Ground-state bootstrap of three planar rotors with nematic coupling

The angles φⱼ have period 2π, and nⱼ = −i ∂/∂φⱼ has no cut-off. H = 2n₁² + n₂² + n₃² + V, with
  V = cos 2φ₁ + cos 2φ₂ − 2 cos 2φ₃ − 2 cos(2φ₁ − 2φ₂) − 2 cos(2φ₂ − 2φ₃).
Bound the ground energy E₀ on both sides.

Bounds are rounded outwards (lower ones down, upper ones up). Gaps and growth factors come from the printed numbers.

The ground state is invariant under φ₃ → φ₃ + π, φ₂ → φ₂ + π, φ₁ → φ₁ + π and (φ₁, φ₂, φ₃) → (−φ₁, −φ₂, −φ₃). For an angle θ, write i[H, θ] = 2κm with [θ, m] = i, and V′ = i[m, V]. The stationarity of m sin tθ is the recursion 2κt⟨m cos tθ m⟩ = ⟨V′ sin tθ⟩ − ½κt³⟨cos tθ⟩. For instance, at t = 1:
  θ = 2φ₁: κ = 8, m = 0.5n₁, V′ = −sin 2φ₁ + 2 sin(2φ₁ − 2φ₂)
    ⟨m cos θ m⟩ = (−1 − 8⟨cos 2φ₁⟩ + 2⟨cos 2φ₂⟩ + ⟨cos 4φ₁⟩ − 2⟨cos(4φ₁ − 2φ₂)⟩)/32
  θ = 2φ₁ − 2φ₂: κ = 12, m = (2n₁ − n₂)/6, V′ = (−2 sin 2φ₁ + sin 2φ₂ + 6 sin(2φ₁ − 2φ₂) − 2 sin(2φ₂ − 2φ₃))/3
    ⟨m cos θ m⟩ = (6 − ⟨cos 2φ₁⟩ − 2⟨cos 2φ₂⟩ + 2⟨cos(2φ₁ − 2φ₃)⟩ − 36⟨cos(2φ₁ − 2φ₂)⟩ + 2⟨cos(4φ₁ − 2φ₂)⟩ + ⟨cos(2φ₁ − 4φ₂)⟩ − 6⟨cos(4φ₁ − 4φ₂)⟩ − 2⟨cos(2φ₁ − 4φ₂ + 2φ₃)⟩)/144
  θ = 2φ₂: κ = 4, m = 0.5n₂, V′ = −sin 2φ₂ − 2 sin(2φ₁ − 2φ₂) + 2 sin(2φ₂ − 2φ₃)
    ⟨m cos θ m⟩ = (−1 + 2⟨cos 2φ₁⟩ − 4⟨cos 2φ₂⟩ + 2⟨cos 2φ₃⟩ + ⟨cos 4φ₂⟩ − 2⟨cos(2φ₁ − 4φ₂)⟩ − 2⟨cos(4φ₂ − 2φ₃)⟩)/16

For a real periodic F, H is the local energy ε = (H exp F)/exp F plus a positive form in the operators ∂ⱼ − ∂ⱼF. Take
  F = −0.11 cos 2φ₁ − 0.14 cos 2φ₂ + 0.3 cos 2φ₃ + 0.14 cos(2φ₁ − 2φ₂) + 0.18 cos(2φ₂ − 2φ₃)
  ∂₁F = 0.22 sin 2φ₁ − 0.28 sin(2φ₁ − 2φ₂)
  ∂₂F = 0.28 sin 2φ₂ + 0.28 sin(2φ₁ − 2φ₂) − 0.36 sin(2φ₂ − 2φ₃)
  ∂₃F = −0.6 sin 2φ₃ + 0.36 sin(2φ₂ − 2φ₃)
  ε = −0.5148 + 0.1984 cos 2φ₁ + 0.3472 cos 2φ₂ − 0.6992 cos 2φ₃ + 0.0484 cos 4φ₁ − 0.1008 cos(2φ₁ − 2φ₃) − 0.32 cos(2φ₁ − 2φ₂) + 0.0392 cos 4φ₂ − 0.56 cos(2φ₂ − 2φ₃) + 0.18 cos 4φ₃ − 0.1232 cos(4φ₁ − 2φ₂) − 0.0784 cos(2φ₁ − 4φ₂) − 0.1008 cos(4φ₂ − 2φ₃) + 0.216 cos(2φ₂ − 4φ₃) + 0.1176 cos(4φ₁ − 4φ₂) + 0.1008 cos(2φ₁ − 4φ₂ + 2φ₃) + 0.1296 cos(4φ₂ − 4φ₃)
A sum of squares proves ε ≥ −1.61, so E₀ ≥ −1.61.

At level L, an operator O combines products of up to L of V's exponentials, and of up to L − 1 with one nⱼ. Every state has ⟨O†O⟩ ≥ 0, and the ground state is stationary and has ⟨O†[H, O]⟩ ≥ 0 too. The least and greatest ⟨H⟩ that they allow bound E₀, by exactly checked semidefinite duals. The gap is from the lower bound to the best trial energy, relative to the energy gained from V, −E₀ ≈ 0.896.

L | operators | lower, from ⟨O†O⟩ alone | lower | upper | gap | seconds
1 | 14 | −1.422 | −1.024 | none | 0.14 | 0.08
2 | 78 | −0.908 | −0.89626 | 2.582 | 5.2×10⁻⁴ | 12

Trial states give E₀ ≤ −0.545 (a product state) and E₀ ≤ −0.89579 (all |nⱼ| ≤ 9). The bootstrap's upper bound can't pass about −0.084, the ground energy with n shifted by (0.5, 0.5, 0.5), whose commutators are the same. With constraints left out at level 2:

restriction | lower | distance from the best trial energy grows by
no product of two exponentials | −0.918 | ×47
no new operator uses 2φ₁ | −0.9017 | ×13
no new operator uses 2φ₁ − 2φ₂ | −0.913 | ×37

The constraints bound other means too. The last two columns are uncertified.

mean of | certified at level 2, with ⟨H⟩ ≤ the trial energy | an optimum of ⟨O†O⟩ ≥ 0 at level 1 | product state
cos(2φ₁ − 2φ₂) | [0.1716, 0.1765] | 0.30 | 0.022
cos(2φ₂ − 2φ₃) | [0.1474, 0.1535] | 0.22 | −0.052
cos 2φ₁ | [−0.1470, −0.1406] | −0.25 | −0.16
cos 2φ₂ | [−0.124, −0.111] | −0.18 | −0.14

Second-order perturbation theory gives −1.104, which is provably too low.